A sum of squares for a Heisenberg magnet on a graph of six sites and seven bonds

Site i has spin sᵢ and spin vector Sᵢ (ħ = 1). Enclose the lowest eigenvalue E₀ of
  (a) H = 4S₁·S₂ + 2S₁·S₃ + 4S₂·S₃ + 3S₂·S₄ + 4S₃·S₄ + 3S₄·S₅ + 3S₄·S₆, with all spins 1/2
  (b) H = 2S₁·S₂ + 2S₁·S₃ + 2S₂·S₃ + S₂·S₄ + S₃·S₄ + 2S₄·S₅ + 2S₄·S₆, with all spins 1/2

Bounds are rounded outwards (lower ones down, upper ones up). Percentages come from the rounded numbers as printed.

(a) The aim is to write the energy as a constant plus squares A†A, whose means cannot be negative. Write [i j] for 4Sᵢ·Sⱼ. For spins ½, [i j]² = 3 − 2[i j] and [i j][j k] + [j k][i j] = 2[i k]. H is unchanged by the site permutation (5 6). Average the ground state over the group that this generates, and write ≃ between operators that then have equal means. Let K = 4H ≃ 4[1 2] + 2[1 3] + 4[2 3] + 3[2 4] + 4[3 4] + 6[4 5], and take
  A₁ = 5 − 3[2 5] − 4[3 5]
    A₁² = 100 − 48[2 5] − 72[3 5] + 24[2 3]
  A₂ = 6 + 2[1 2] + [1 3] + [2 3]
    A₂² = 54 + 18[1 2] + 14[1 3] + 14[2 3]
  A₃ = 11 + 2[2 4] + 3[3 4] + 2[4 5] + 2[4 6]
    A₃² = 184 + 36[2 4] + 48[3 4] + 36[4 5] + 36[4 6] + 12[2 3] + 8[2 5] + 8[2 6] + 12[3 5] + 12[3 6] + 8[5 6] ≃ 184 + 36[2 4] + 48[3 4] + 72[4 5] + 12[2 3] + 16[2 5] + 24[3 5] + 8[5 6]
Let W = A₁² + 6A₂² + 3A₃², and compare it with the energy term by term:
operator | coefficient in W | in 36K
[1 2] | 6·18 = 108 | 144
[1 3] | 6·14 = 84 | 72
[2 3] | 24 + 6·14 + 3·12 = 144 | 144
[2 4] | 3·36 = 108 | 108
[3 4] | 3·48 = 144 | 144
[4 5] | 3·72 = 216 | 216
[2 5] | −48 + 3·16 = 0 | 0
[3 5] | −72 + 3·24 = 0 | 0
[5 6] | 3·8 = 24 | 0
1 | 100 + 6·54 + 3·184 = 976 | 0
So 36K ≃ W − 976 + 36[1 2] − 12[1 3] − 24[5 6]. As ⟨W⟩ ≥ 0 and each bracket is −3 or 1, 4E₀ ≥ (−976 − 108 − 12 − 24)/36 = −280/9 ≥ −31.1112.

For an upper bound, take the state with
  S₃ + S₅ + S₆ (spin 3/2) and S₄ coupled to spin 1 up, with scalar product −5/4 and ⟨S₃ᶻ⟩ = ⟨S₅ᶻ⟩ = ⟨S₆ᶻ⟩ = 5/12, ⟨S₄ᶻ⟩ = −1/4
  the singlet S₁·S₂ = −3/4
In a group of sites at its largest spin p, Sᵢ acts as sᵢ/p times the group's spin, and an inner bond gives sᵢsⱼ. The moments follow from a rule: if spins p and q are coupled to total spin S with Sᶻ = S, the first has the mean z component [S(S+1) + p(p+1) − q(q+1)]/(2S + 2). A bond between separate factors of the state gives ⟨Sᵢᶻ⟩⟨Sⱼᶻ⟩. This gives ⟨H⟩ = 4·(−3/4) + 4·(−5/12) + 3·(−5/12) + 3·(−5/12) = −43/6 ≤ −7.1666.

Hence −7.7778 ≤ E₀ ≤ −7.1666, a gap of 8.5% of the trial energy's depth below the spectrum's mean (at 0). Numerically (uncertified) E₀ ≈ −7.3517, so the lower bound has 70% of the slack.

(b) H is unchanged by the site permutations (2 3) and (5 6). Average the ground state over the group that these generate, and write ≃ between operators that then have equal means. Let K = 4H ≃ 4[1 2] + 2[2 3] + 2[2 4] + 4[4 5], and take
  A₁ = 1 − 2[1 6] + [2 3] − 2[2 6] − 2[3 6]
    A₁² = 40 − 12[1 6] + 8[2 3] − 16[2 6] − 16[3 6] − 4[1 6][2 3] + 8[1 2] + 8[1 3] ≃ 40 − 12[1 5] + 8[2 3] − 32[2 5] − 4[1 5][2 3] + 16[1 2]
  A₂ = 5 + [2 4] + [4 5] + [4 6]
    A₂² = 34 + 8[2 4] + 8[4 5] + 8[4 6] + 2[2 5] + 2[2 6] + 2[5 6] ≃ 34 + 8[2 4] + 16[4 5] + 4[2 5] + 2[5 6]
  A₃ = 10 + 3[1 2] + 3[1 3] + [1 6] + 3[2 3]
    A₃² = 184 + 60[1 2] + 60[1 3] + 18[1 6] + 60[2 3] + 6[2 6] + 6[3 6] + 6[1 6][2 3] ≃ 184 + 120[1 2] + 18[1 5] + 60[2 3] + 12[2 5] + 6[1 5][2 3]
Let W = 3A₁² + 18A₂² + 2A₃²:
operator | in W | in 72K
[1 2] | 3·16 + 2·120 = 288 | 288
[2 3] | 3·8 + 2·60 = 144 | 144
[2 4] | 18·8 = 144 | 144
[4 5] | 18·16 = 288 | 288
[1 5] | 3·(−12) + 2·18 = 0 | 0
[2 5] | 3·(−32) + 18·4 + 2·12 = 0 | 0
[1 5][2 3] | 3·(−4) + 2·6 = 0 | 0
[5 6] | 18·2 = 36 | 0
1 | 3·40 + 18·34 + 2·184 = 1100 | 0
So 72K ≃ W − 1100 − 36[5 6]. Thus 4E₀ ≥ (−1100 − 36)/72 = −142/9 ≥ −15.7778.

For an upper bound, take the state with
  S₁ and S₂ + S₃ (spin 1) coupled to spin 1/2 up, with scalar product −1 and ⟨S₁ᶻ⟩ = −1/6, ⟨S₂ᶻ⟩ = ⟨S₃ᶻ⟩ = 1/3
  S₅ + S₆ (spin 1) and S₄ coupled to spin 1/2 up, with scalar product −1 and ⟨S₄ᶻ⟩ = −1/6, ⟨S₅ᶻ⟩ = ⟨S₆ᶻ⟩ = 1/3
This gives ⟨H⟩ = 2·(−1/2) + 2·(−1/2) + 2·(1/4) + (1/3)·(−1/6) + (1/3)·(−1/6) + 2·(−1/2) + 2·(−1/2) = −65/18 ≤ −3.6111.

Hence −3.9445 ≤ E₀ ≤ −3.6111, a gap of 9.2% of the trial energy's depth below the spectrum's mean (at 0). Numerically E₀ ≈ −3.7786, so the upper bound has 50% of the slack.